How low can the lattice energy of rigid-ion YVO₄ be, over all crystal structures?

Ions are modelled as classical hard spheres with central point charges: Y³⁺ of radius 0.9 Å, V⁵⁺ of radius 0.45 Å and O²⁻ of radius 1.4 Å. Two ions that don't overlap have the energy Z_i Z_j/r, with r in Å, so the unit is e²/(4πε₀ Å), about 14.4 eV. The radii only define a model, which needn't reproduce a real compound. Bound E₀, the infimum of the Ewald energy per formula unit over all periodic arrangements with the composition YVO₄, at any density and with any cell.

Bounds are rounded outwards (lower ones down, upper ones up). Gaps come from the printed bounds.

Onsager spreads each charge over its ion's surface. By Newton's theorem no pair energy changes, and the total with the self-energies Z²/(2R) is a nonnegative field energy. So E₀ ≥ −(9/0.9 + 25/0.45 + 16/1.4)/2 ≈ −(10 + 55.5556 + 11.4286)/2 ≥ −38.5. Shells of like sign may overlap, since that only lowers their repulsion. So the cations' shells can grow by δ if the anions' shrink by δ. The best δ solves 9/(0.9 + δ)² + 25/(0.45 + δ)² = 16/(1.4 − δ)², and δ = 0.61 gives E₀ ≥ −(9/1.51 + 25/1.06 + 16/0.79)/2 ≈ −(5.9603 + 23.5849 + 20.2532)/2 ≥ −24.90.

The contact distances are Y–Y 1.8, Y–V 1.35, Y–O 2.3, V–V 0.9, V–O 1.85, O–O 2.8, and the radius ratios are 0.64 and 0.32. Each structure type (or its antitype) below has its free parameters tuned within a range and is shrunk until ions touch. Only the nearest shells are listed.
type | O around Y | O around V | touching, to 0.5% | volume (Å³) | E, at most
zircon (c/a = 0.93) | 4 at 2.30, 4 at 2.60 | 4 at 1.85, 4 at 3.67 | Y–O, V–O, O–O | 90.4 | −18.59
TlAlF₄ (c/a = 1.71) | 8 at 3.13, 8 at 3.92 | 6 at 1.98, 16 at 4.43 | O–O | 106 | −17.88
The first is I4₁/amd (origin choice 1) with a = 7.298 and c/a = 0.93, Y at (0, 0, 0), V at (0, 0, 1/2), O at (0, 0.192, 0.322).
The zircon type lies 6.31 above the better smearing bound. No shells overlap in it, so all of that is field energy.

More generally, replace each pair energy by a smooth h_ij(r) that is no larger beyond contact. If the matrix of Fourier transforms ĥ_ij(k) is positive semidefinite, the sum of h over all pairs and self-pairs is a sum of squares over k, so E₀ ≥ −[h_YY(0) + h_VV(0) + 4h_OO(0)]/2. A semidefinite program takes h_ij as a Gaussian-smoothed pair energy plus a polynomial in r² times a Gaussian, and interval arithmetic verifies it. Its dual is the relaxed optimum, a set of neighbour shells (uncertified, and counted only above 0.02 neighbours) that no crystal need have. Gaps are relative to the best lattice energy found.
method | O touching Y | O touching V | h_YY(0), h_VV(0), h_OO(0) | lower bound | gap | seconds (per Gaussian width)
ionic radii | – | – | 10.000, 55.556, 2.857 | −38.5 | 107% | –
shifted radii | – | – | 5.960, 23.585, 5.063 | −24.90 | 34% | –
degree 3 | 0.5 | 9.55 | 4.801, 17.236, 5.092 | −21.21 | 14% | 0.5
degree 7 | 3.98 | 7.18 | 4.645, 16.809, 4.914 | −20.56 | 11% | 1.1
degree 15 | 4.02 | 7.08 | 4.640, 16.793, 4.899 | −20.52 | 10% | 1.6
degree 23 | 4.02 | 7.08 | 4.640, 16.795, 4.898 | −20.52 | 10% | 2.8
So −20.52 ≤ E₀ ≤ −18.59.

nearest shells | relaxed optimum | zircon type
Y around Y | 5 at 4.24, 2.03 at 5.14 | 4 at 4.02, 8 at 6.18
V around Y | 3.12 at 3.81, 2.17 at 5.98 | 2 at 3.39, 4 at 4.02
O around Y | 4.02 at 2.30, 11.2 at 4.17 | 4 at 2.30, 4 at 2.60
V around V | 8.83 at 3.38, 3.91 at 4.13 | 4 at 4.02, 8 at 6.18
O around V | 7.08 at 1.85, 25.5 at 3.71 | 4 at 1.85, 4 at 3.67
O around O | 12.4 at 2.80, 12 at 4.25 | 2 at 2.80, 6 at 3.12–3.15
Without the hard cores between like charges, the bound falls to −22.31, and the optimum has O–O pairs at 2.09.